Bounds from concavity in the Hubbard model on a chain with four-rings and four sites per cell at n = 5/8

Spin-½ electrons move on an infinite one-dimensional lattice with sites A, B, C and D in each cell. Each cell's bonds, with the far end's cell offset in brackets, are of four types:
  α: A–D
  β: B–C, C–B(1)
  γ: B–D
  δ: B–D(1), D–B(1)
Coordination numbers are 1 for A, 5 for B, 2 for C, and 4 for D.

  H = −Σ_bonds t T_ij + Σ_sites U d_i,

with T_ij = Σ_σ (c†_iσ c_jσ + h.c.), n_i = n_i↑ + n_i↓ and d_i = n_i↑ n_i↓. Here t = 1 and U = 16. There are n = 5/8 electrons per site, or 5/2 per cell, and e is the ground-state energy per site. What do energy bounds at other values of U prove about w = ⟨∂H/∂U⟩ per site, in any ground state at U = 16?

Bounds on e and w are rounded outwards (lower ones down, upper ones up). Gaps come from the printed numbers.

Here w = 0.25⟨d_i on A⟩ + 0.25⟨d_i on B⟩ + 0.25⟨d_i on C⟩ + 0.25⟨d_i on D⟩, averaged over equivalent terms. The ground state at U = 16 is a trial state at any other U, so e(U) ≤ e(16) + (U − 16)w. A lower bound at a larger U therefore limits w from below, and one at a smaller U from above.

Lower bounds come from Anderson's argument. In a symmetry-averaged state equivalent terms have equal means, so one cell of H − μ Σ n_i has the same mean as any cluster operator h with the same total coefficient for each type of term. That mean is at least the lowest level of h over all particle numbers, or the sum of these if several clusters share h. The coefficients are optimized on the sites B0 C0 D0 B1 (I) and A0 B0 D0 B1 (II), and then on B0 C0 A1 B1 C1 D1 B2, there with T_ij and S_i·S_j allowed on further pairs (S_i the spin at i), in 0.9 s a point. Sites are named by position, so B1 is site B of cell 1. Upper bounds are from matrix-product states of bond dimension up to 56. The gap between the two is given relative to the energy that the upper bound gains over uncorrelated sites, filled at random so as to minimize just the on-site terms. These have energy 0.

At U = 16, with sites numbered from 1 as listed, the coefficients on four sites, at μ = 0.89, round to
  h on I = −0.83 T_12 − 1.17 T_24 − 0.52 T_13 − 1.23 T_34 + 4.01 d_1 + 9.18 d_4 + 16 d_2 + 5.74 d_3 − 0.52 n_1 − 0.36 n_4 − 0.89 n_2 − 0.63 n_3.
  h on II = −T_13 − 0.48 T_23 − 0.77 T_34 + 16 d_1 + 1.11 d_2 + 1.7 d_4 + 10.26 d_3 − 0.89 n_1 − 0.03 n_2 + 0.02 n_4 − 0.26 n_3.
With 0, 1, 2, … electrons the lowest levels are about 0.00, −2.55, −4.218, −4.217, −3.74, −0.05, 5.33, 14.75, 30.13 on I; 0.00, −1.81, −2.484, −2.484, −2.05, −0.91, 1.24, 11.45, 26.75 on II. The proved minima give e ≥ [−4.2177 − 2.4842 + 0.89 × 2.5]/4 ≥ −1.120.

At U = 32, the coefficients on four sites, at μ = 1.01, round to
  h on I = −0.81 T_12 − 1.19 T_24 − 0.43 T_13 − 1.12 T_34 + 7.46 d_1 + 16.67 d_4 + 32 d_2 + 10.24 d_3 − 0.57 n_1 − 0.44 n_4 − 1.01 n_2 − 0.66 n_3.
  h on II = −T_13 − 0.57 T_23 − 0.88 T_34 + 32 d_1 + 3.2 d_2 + 4.67 d_4 + 21.76 d_3 − 1.01 n_1 − 0.05 n_2 + 0.05 n_4 − 0.35 n_3.
The levels are about 0.00, −2.55, −4.068, −4.071, −3.39, 3.63, 13.33, 29.90, 61.01 on I; 0.00, −1.96, −2.651, −2.650, −1.87, 1.33, 6.29, 27.82, 58.91 on II. The proved minima give e ≥ [−4.0707 − 2.6510 + 1.01 × 2.5]/4 ≥ −1.050. A separate certificate, not shown, has less rounded coefficients, and its own minima over all particle numbers give −1.049.

The table's other lower bounds, including all those on 7 sites, come from separate certificates that are not shown. Unless stated otherwise, what follows uses the better lower bound in each row.
U | lower bound, 4 sites | lower bound, 7 sites | upper bound | gap
0 | −1.624 | −1.370 | – | –
4 | −1.350 | −1.098 | – | –
8 | −1.226 | −0.995 | −0.827 | 20%
12 | −1.160 | −0.944 | – | –
16 | −1.120 | −0.914 | −0.765 | 19%
24 | −1.074 | −0.882 | – | –
32 | −1.049 | −0.864 | −0.729 | 19%
48 | −1.022 | −0.845 | – | –
64 | −1.007 | −0.836 | – | –

The chords from U = 16 are:
  to 0: w ≤ (−0.765 + 1.370)/16 ≤ 0.038
  to 4: w ≤ (−0.765 + 1.098)/12 ≤ 0.028
  to 8: w ≤ (−0.765 + 0.995)/8 ≤ 0.029
  to 12: w ≤ (−0.765 + 0.944)/4 ≤ 0.045
  to 24: w ≥ (−0.882 + 0.765)/8 ≥ −0.015
  to 32: w ≥ (−0.864 + 0.765)/16 ≥ −0.007
  to 48: w ≥ (−0.845 + 0.765)/32 ≥ −0.003
  to 64: w ≥ (−0.836 + 0.765)/48 ≥ −0.002
So −0.002 ≤ w ≤ 0.028, from U = 64 and 4. The trial state has 0.004 (uncertified). With four sites the range is −0.006 to 0.049. The short chord to 24 is not the best, and over so small a step the gap 0.149 amounts to 0.019 in w. The lower limit adds nothing to the obvious w ≥ 0.

At U = 8 the best chords go to 64 and 4: w ≥ (−0.836 + 0.827)/56 ≥ −0.001 and w ≤ (−0.827 + 1.098)/4 ≤ 0.068, against 0.014 in the trial state.
At U = 32 the best chords go to 64 and 12: w ≥ (−0.836 + 0.729)/32 ≥ −0.004 and w ≤ (−0.729 + 0.944)/20 ≤ 0.011, against 0.001 in the trial state.
These two ranges overlap, so they do not prove that w changes at all. Concavity also fills in the table: e(20) is at least the average of −0.914 and −0.882, so at least −0.898, and at most −0.765 + 4 × (0.028) ≤ −0.653.